Inner projections for two charged anyons with statistics parameter 1/3 in a trap

Two anyons in a plane gain the phase exp(iπα), α = 1/3, on exchange, and their wavefunction vanishes at contact. They have H = ½(p₁² + p₂² + r₁² + r₂²) + V in oscillator units, with V = 0.8/r at distance r. E is the lowest level with relative angular momentum −2 + α and an unexcited centre of mass.

Bounds are rounded outwards (lower ones down, upper ones up). Gaps come from the printed numbers.

Write the state as f(r) times the free r^(5/3) exp(−r²/4). On f, H = 11/3 + K + V, and means ⟨…⟩ have the weight r^(13/3) exp(−r²/2). Here Krᵏ = k rᵏ − k(k + 10/3) rᵏ⁻², so Kr = −(13/3)/r + r and Kr² = −32/3 + 2r². Its levels are 0, 2, 4, … ⟨Krᵏ⟩ = 0 and ⟨r⟩ = μ = √2 Γ(19/6)/Γ(8/3) ≈ 2.204228 give ⟨r⁻¹⟩ = (3/13)μ, ⟨r²⟩ = 16/3, ⟨r³⟩ = (19/3)μ, ⟨r⁴⟩ = 352/9 and ⟨r⁵⟩ = (475/9)μ.

Schwarz's inequality gives V ≥ |g⟩⟨g|/⟨g²/V⟩ for any g. Choosing g = (K − ε)f makes this weaker repulsion solvable: it lifts as many of K's levels above ε as the quadratic form G = ⟨fg⟩ + ⟨g²/V⟩ has negative directions. Try f = 1 + (12/65)r, with Kf = −(4/5)/r + (12/65)r and 1/V = r/0.8:
⟨f²⟩ = ⟨1 + (24/65)r + (144/4225)r²⟩ = 1 + (24/65)μ + 768/4225 = 4993/4225 + (24/65)μ
⟨f Kf⟩ = ⟨−(4/5)/r − 48/325 + (12/65)r + (144/4225)r²⟩ = −(12/65)μ − 48/325 + (12/65)μ + 768/4225 = 144/4225
⟨rf²⟩ = ⟨r + (24/65)r² + (144/4225)r³⟩ = μ + 128/65 + (912/4225)μ = 128/65 + (5137/4225)μ
⟨rf Kf⟩ = ⟨−4/5 − (48/325)r + (12/65)r² + (144/4225)r³⟩ = −4/5 − (48/325)μ + 64/65 + (912/4225)μ = 12/65 + (288/4225)μ
⟨r(Kf)²⟩ = ⟨(16/25)/r − (96/325)r + (144/4225)r³⟩ = (48/325)μ − (96/325)μ + (912/4225)μ = (288/4225)μ.
So G ≈ 0.22190 − 2.8328ε + 5.8116ε², negative from 0.098 to 0.389. Hence E − 11/3 ≥ 0.389. This f has the exact cusp, so (K + V)f = 48/325 + (12/65)r, with mean 0.39912 and variance 0.00295. Temple's bound with the free level 2 is 0.397.

At ε = 0.397, one level must be lifted:
f = 1 + 0.16r − 0.008r²
g ≈ −0.693333/r − 0.311667 + 0.09648r − 0.012824r² (used unrounded)
⟨fg⟩ ≈ ⟨−0.69333/r − 0.4226 + 0.05216r + 0.0051061r² − 0.0028237r³ + 0.00010259r⁴⟩ ≈ −0.66848
⟨g²/V⟩ ≈ ⟨0.60089/r + 0.54022 − 0.045812r − 0.052946r² + 0.021628r³ − 0.0030931r⁴ + 0.00020557r⁵⟩ ≈ 0.66738.
G ≈ −0.00110 < 0, so E − 11/3 ≥ 0.397. Bazley's projection on 1, 2, 4, 8 and 16 of K's eigenfunctions gives 0.362, 0.387, 0.3947, 0.39696 and 0.39751.

Building f from the first n of 1, r, r², …, with Rayleigh–Ritz in the same, encloses E − 11/3. Gaps are relative to V's shift of this level, about 0.398.
n | lower | upper | gap | time
2 | 0.39692 | 0.39776 | 0.21% | 7 ms
3 | 0.397647 | 0.397682 | 0.0088% | 10 ms
4 | 0.3976777 | 0.3976797 | 0.00050% | 20 ms
6 | 0.3976795819 | 0.3976795908 | 2.2×10⁻⁶% | 20 ms
So 4.0643462485 ≤ E ≤ 4.0643462575.